Ground state of 27 particles with the Riesz repulsion 1/r² on an oblate spheroid

27 identical classical particles lie on the spheroid ρ² + (z/0.25)² = 1 (ρ is the distance from the z axis). Each of the 351 pairs adds v = 1/r², with r the straight-line distance. Enclose the lowest energy E₀ over all configurations.

Bounds are rounded outwards (lower ones down, upper ones up) after allowing for numerical error, which can move even a round value. Gaps come from the printed bounds, and shares of the gap are rounded so that they add up.

The tangent in r² at r = 1.44 gives v ≥ 0.9645 − 0.23257r² (rounded outwards). All points lie in a ball of squared radius 1, so Σ_pairs r² ≤ 729, and E₀ ≥ 168. A regular 27-gon at ρ = 1 has the distances 0.232, 0.461, 0.684, 0.898, 1.099, 1.286, 1.455, 1.604, 1.732, 1.836, 1.916, 1.97, 1.997. Unrounded, they give v = 18.55, 4.701, 2.137, 1.241, 0.8279, 0.6051, 0.4725, 0.3886, 0.3333, 0.2965, 0.2724, 0.2578, 0.2508, so E₀ ≤ 820.

The best of 600 numerical descents (point group C1), with its particles grouped by place on the meridian, and with distances and energies from the unrounded positions:
particles | ρ | z | azimuths φ (°) | nearest r | Σv within
5 | 0.504 | 0.216 | 30 102 174 246 318 | 0.54 | 19.722
16 | 1 | −0.003 to 0.01 | 0 22 45 67 90 112 135 157 180 202 225 247 270 293 315 337 | 0.388 | 170.034
5 | 0.57 | −0.205 | 66 138 210 282 354 | 0.48 to 0.5 | 15.405
1 | 0.0004 | −0.25 | – | 0.571 | 0
Pairs between rows add 97.462 (1 with 2), 48.775 (1 with 3), 10.623 (1 with 4), 105.651 (2 with 3), 15.048 (2 with 4), 15.312 (3 with 4). The total, verified and rounded up, gives E₀ ≤ 498.04.

Let K(x, x′) = Σ_m K_m(s, s′) cos m(φ − φ′), s being the place on the meridian. If each K_m is a positive semidefinite form in a few functions of s, then Σ_ij K, with i = j included, is a sum of squares. Subtracting it and sharing the one-body terms among the pairs gives E₀ ≥ 351 min [v − 2K(x, x′) + W(x) + W(x′)] with W = −K(x, x)/26. With functions adapted to the trial configuration above, a semidefinite program picks K at sampled positions, and the minimum is then bounded rigorously on small cells that cover all positions. Its dual, the relaxed optimum, is a pair distribution that no configuration need have. The table gives its (uncertified) particle count and mean z in zones cut midway between the rows above. Gaps are relative to 27a|v′(a)| = 355, with a = 0.390 the median nearest distance.
functions for m = 0, 1, … | relaxed optimum | lower bound | gap | seconds
4 2 1 1 1 1 | 2.52 at 0.22, 21.46 at 0.01, 2.91 at −0.23, 0.11 at −0.24 | 396 | 29% | 8.8
6 3 3 2 1 1 1 1 | 3.79 at 0.23, 19.53 at ≈0, 3.11 at −0.22, 0.57 at −0.24 | 452.4 | 13% | 9.9
8 6 5 4 3 3 2 1 1 1 1 | 4.79 at 0.22, 17.38 at ≈0, 4.66 at −0.22, 0.17 at −0.25 | 484.9 | 3.7% | 9.0
11 9 8 7 6 5 5 4 3 2 2 1 1 1 1 | 5.62 at 0.21, 15.74 at ≈0, 5.01 at −0.21, 0.63 at −0.25 | 496.54 | 0.42% | 32
13 11 11 9 9 8 7 6 5 5 4 3 3 2 2 1 1 1 1 | 5.69 at 0.21, 15.59 at ≈0, 5.03 at −0.21, 0.69 at −0.25 | 497.17 | 0.25% | 43

A harmonic costs nothing on a thin ring where its own sum vanishes. On the trial's largest row, the unrounded angles give Σ_ij cos m(φ − φ′) = 2×10⁻⁵, 0, 0, 1×10⁻⁸, 0.01, 0.0004, 4×10⁻⁸, 0, 2×10⁻⁸, 0.001, 0.03, 2×10⁻⁶, 0, 2×10⁻⁹ for m = 1 to 14. Of the best kernel's gap of 0.87 (with shares from unrounded values), 12% is the trial's Σ_ij K, led by m = 0 (10%). Passing from sampled positions to whole cells loses 66%, and the rest is pairs above the minimum.

The number n of particles with |z| < 0.25 cos(9π/32) ≈ 0.159 is 16 in the trial and 15.59 in the best kernel's relaxed optimum. Once n is fixed, pairs with two, one or no particles there can have separate minima. For n = 16 a new kernel gives 120 × 1.44756 + 176 × 1.41984 + 55 × 1.33884 ≥ 497.23. One more kernel is made for n = 0 to 15 together and one for n = 17 to 27 together (187 s in all), and each n takes the best bound from any kernel, the earlier ones included:
n | E, at least
0 to 13 | 500.93
14 | 499.43
15 | 497.87
16 | 497.23
17 | 498.60
18 | 501.12
19 to 27 | 503.62
Bounds above 498.04 rule out all but n = 15 and 16 for a ground state. In all, 497.23 ≤ E₀ ≤ 498.04, a gap of 0.23% against the tangent's 93%.